The ³R terms of g⁶ with Coulomb repulsion in a trap: a test of Hund's first rule by pair counting

Six electrons occupy the 18 states of one l = 4 shell, without spin–orbit coupling. With n_λ the number of pairs of orbital angular momentum λ,
H = 100 n₀ + 37 n₁ + 25 n₂ − 2 n₃ − 5 n₄ − 21 n₅ − 14 n₆ − 21 n₇ + 26 n₈,
scaled and rounded from Coulomb repulsion between nodeless oscillator orbitals, less its monopole part. Bound E, the lowest of the seven ³R terms, and compare it with the term that Hund's rules pick.

Bounds are rounded outwards (lower ones down, upper ones up), the certificate's collected terms down, and the distance to Hund's term up. Gaps and percentages come from the printed numbers.

Hund's term ⁷M occurs once and contains the determinant with m = 4, 3, 2, 1, 0, −1 up. That has n₁ = 1, n₃ = 7/3, n₅ = 170/39 and n₇ = 95/13, so E(⁷M) ≈ −212.67.

Minimizing ⟨H⟩ over mean n_λ ≥ 0, under conditions that every state obeys, bounds E from below. Of the 15 pairs, spin 1 makes Y = n₁ + n₃ + n₅ + n₇ = S(S + 1)/2 + 3·6·4/8 = 10 triplets. L = 13 fixes X = 2 n₁ + 6 n₂ + 12 n₃ + 20 n₄ + 30 n₅ + 42 n₆ + 56 n₇ + 72 n₈ at 182 + 6·4·20 = 662. So E ≥ −280.0, at n₅ = 54/13, n₆ = 5 and n₇ = 76/13. The squares of the charge and spin multipoles of rank k ≤ 8 can't be negative: G_k = 6 + 2 Σ R_k n_λ ≥ 0 and G′_k = 18 + 2 (Σ_(λ odd) − 3 Σ_(λ even)) R_k n_λ ≥ 0, with the 6j symbol R_k = 9(−1)^λ{4 4 λ; 4 4 k}. With v particles unpaired (the seniority), the quasi-spin Casimir gives n₀ = (6 − v)(14 − v)/36. The levels divide into 1 with v = 4 and 6 with v = 6, so n₀ ≤ 5/9.

Each step imposes the violated condition that raises the bound most. Bounds come from the unrounded minima.
1. G₂ = 6 + (1540 n₀ + 1309 n₁ + 883 n₂ + 334 n₃ − 230 n₄ − 665 n₅ − 791 n₆ − 392 n₇ + 784 n₈)/770 is −5.7 there. Imposing G₂ ≥ 0 gives E ≥ −222.5, at n₂ ≈ 0.2965, n₄ ≈ 4.585, n₇ = 10 and n₈ ≈ 0.1183.
2. G₄ = 6 + (2002 n₀ + 1001 n₁ − 299 n₂ − 949 n₃ − 467 n₄ + 581 n₅ + 721 n₆ − 784 n₇ + 196 n₈)/1001 is −4.04 there. Imposing G₄ ≥ 0 gives E ≥ −202.7, at n₂ ≈ 1.75, n₄ ≈ 0.998, n₅ ≈ 0.881, n₆ ≈ 2.25 and n₇ ≈ 9.12. In its place, G′₃ (which was −5.0) would give −217.9 and G₅ (which was −0.035) would give −222.4.
3. G₃ = 6 − (770 n₀ + 539 n₁ + 167 n₂ − 191 n₃ − 365 n₄ − 245 n₅ + 119 n₆ + 392 n₇ − 196 n₈)/385 is −3.23 there. Imposing G₃ ≥ 0 gives E ≥ −201.6, at n₂ = 52/55, n₄ ≈ 2.24, n₅ ≈ 1.57, n₆ ≈ 1.28, n₇ ≈ 8.43 and n₈ ≈ 0.535.
Now all 16 hold. For a certificate, subtract the conditions with rounded multipliers, collect terms, and give all 15 pairs the lowest coefficient:
H ≥ H − 20.58 G₂ − 5.179 G₄ − 0.3269 G₃ + 9.811 (Y − 10) − 0.01177 (X − 662)
≥ −246.834 + 49.135 n₀ + 7.080 n₁ + 3.017 n₂ + 3.490 n₃ + 3.018 n₄ + 3.017 n₅ + 3.017 n₆ + 3.018 n₇ + 3.017 n₈
≥ −246.834 + 15·3.017 ≥ −201.6.

The best ³R vector in 17 determinants, with n_λ ≈ 0.04, 0.29, 0.27, 1.03, 0.91, 2.50, 2.17, 6.19, 1.62, gives E ≤ −156.1. Its excess of 45.5 over −201.6 comes from the certificate's terms (multiplier times value in the unrounded state), led by 20.58·1.16 for G₂ (52%), 5.179·3.37 for G₄ (38%), 46.118·0.0352 for n₀ (4%) and 4.063·0.289 for n₁ (3%). The linear program (3 ms) leaves a gap of 80% of 56.6, that vector's distance to ⁷M. For O cubic in the fermion operators, O†O + OO† ≥ 0 has no three-body part. These T1 and T2 conditions (0.1 s) raise the bound to −175.0 (gap 33%).
So 37.6 ≤ E − E(⁷M) ≤ 56.6, with the lower bound from the run with T1 and T2, whose own certificate isn't printed. The ³R terms obey Hund's first rule, as is proved from step 2 on.

Lower and upper bounds on the lowest term of each of these types, measured from ⁷M:
term | how many | linear program | + T1, T2 | at most
³M | 20 | 11.1 | 31.8 | 64.2
³N | 14 | 10.9 | 32.6 | 72.3
³O | 13 | 10.6 | 33.9 | 57.2
³Q | 8 | 10.7 | 35.6 | 58.7
³R | 7 | 11.0 | 37.6 | 56.6
³T | 3 | 11.3 | 40.2 | 68.6
³U | 3 | 11.7 | 44.1 | 65.3
³V | 1 | 16.9 | 50.0 | 77.4
³W | 1 | 31.5 | 65.2 | 85.1